Rydberg blockade on a 4×3 array, at detuning Δ = 2

12 atoms sit on a square grid of spacing 1:
  1  2  3
  4  5  6
  7  8  9
 10 11 12
A radius of 2.1 blockades 39 pairs. No such pair may be doubly excited. In units of half the Rabi frequency, H = −Σ σˣᵢ − Δk on the allowed configurations, where k counts excited atoms and Δ = 2. Bound the lowest energy E₀.

Bounds, including those on Hψ/ψ, ⟨k⟩ and the cliques' levels, are rounded outwards (lower ones down, upper ones up). Widths come from the printed bounds.

Keeping the blockade only inside the cliques {1,4,7}, {2}, {3,5,6,9}, {8,10,11,12} enlarges the space, which can only lower the energy. Each clique is then a superatom whose drive grows as √size, with lowest level −(2 + √(4 + 4×4))/2 > −3.237, −(2 + √(4 + 4×3))/2 = −3 and −(2 + √(4 + 4×1))/2 > −2.415, so E₀ ≥ −2×3.237 − 3 − 2.415 = −11.889.

Off-diagonal elements are ≤ 0, so E₀ ≥ min Hψ/ψ for any ψ > 0 (Barta). The N(k) configurations with k excitations leave at most F(k) atoms free to be excited. Take ψ = 0.81ᵏ. Then Hψ/ψ (last column) is lowest for an excited set that leaves the most free:
k | N | such a set | its free atoms | F | −k/0.81 − 2k − 0.81F ≥
0 | 1 | {} | {1…12} | 12 | −9.72
1 | 12 | {1} | {6,8…12} | 6 | −8.1
2 | 27 | {1,6} | {10,11} | 2 | −8.09
3 | 8 | {1,6,10} | {} | 0 | −9.71
So this ψ gives E₀ ≥ −9.72. From above, ψ = 1.1ᵏ weights the rows by N×1.21ᵏ ≈ 1, 14.5, 39.5, 14.2. The unrounded weights give ⟨k⟩ ≥ 1.966, so E₀ ≤ −(2 + 2/1.1)⟨k⟩ ≤ −7.50.

Now let ψ be any function of k. Barta gives E₀ ≥ −8.61 if every ratio r(k) = ψ(k+1)/ψ(k) has F(k)r(k) ≤ 8.61 − 2k − k/r(k−1). Rounding each down:
  r(0) = 8.61/12 → 0.717
  r(1) = (8.61 − 2 − 1/0.717)/6 → 0.869
  r(2) = (8.61 − 4 − 2/0.869)/2 → 1.154
and finally 8.61 − 6 − 3/1.154 ≈ 0.010 ≥ 0. This is a tridiagonal eigenproblem with squared off-diagonals (k+1)F(k) = 12, 12, 6. Rayleigh's upper bound replaces F(k) by its mean (k+1)N(k+1)/N(k), giving 12, 2²×27/12 ≈ 9.00, 3²×8/27 ≈ 2.67.

Or each excited atom brings its own factor:
atoms | neighbours | factor | true occupation ≈
1, 3, 10, 12 | 1: {2,3,4,5,7} | 0.94 | 0.30
2, 11 | 2: {1,3,4,5,6,8} | 0.94 | 0.14
4, 6, 7, 9 | 4: {1,2,5,6,7,8,10} | 0.81 | 0.17
5, 8 | 5: {1,2,3,4,6,7,8,9,11} | 0.23 | 0.01
Of the 48 configurations, none is worse than the first of these three:
  {1,8} excited, none free: −4 − 1/0.94 − 1/0.23 ≥ −9.412
  {2,9,10} excited, none free: −6 − 2/0.94 − 1/0.81 ≥ −9.363
  {1,6,10} excited, none free: −6 − 2/0.94 − 1/0.81 ≥ −9.363
So E₀ ≥ −9.412, against −9.72 with one factor.

Barta's and Rayleigh's bounds, each optimized separately, with parameters counted after symmetry and widths relative to the 2.000254 that driving provably gains below −6:
  ψ(k), from the two tridiagonal eigenvalues (3 parameters): [−8.6056, −7.7164], 44%
  a factor per excited atom (4 parameters): [−9.3577, −7.7245], 82%
  × a function of k (6 parameters): [−8.4230, −7.8643], 28%
  × a factor per free atom (10 parameters): [−8.1027, −7.9844], 5.9%
  × pair factors at distance 2 in the blockade graph (15 parameters): [−8.000256, −8.000254], <0.001%
  eigenvector (all 48 configurations): [−8.000255, −8.000254]

Eigenvectors also give E₀ ≥ −7.4698 at Δ = 1.75 and −8.5646 at 2.25. By concavity in Δ, the ground state's ⟨k⟩ lies between 4(8.000254 − 7.4698) = 2.121816 and 4(8.5646 − 8.000254) = 2.257384. So a measurement finds one of the 8 maximum independent sets with probability ≥ ⟨k⟩ − 2 ≥ 0.121816 (numerically 0.41).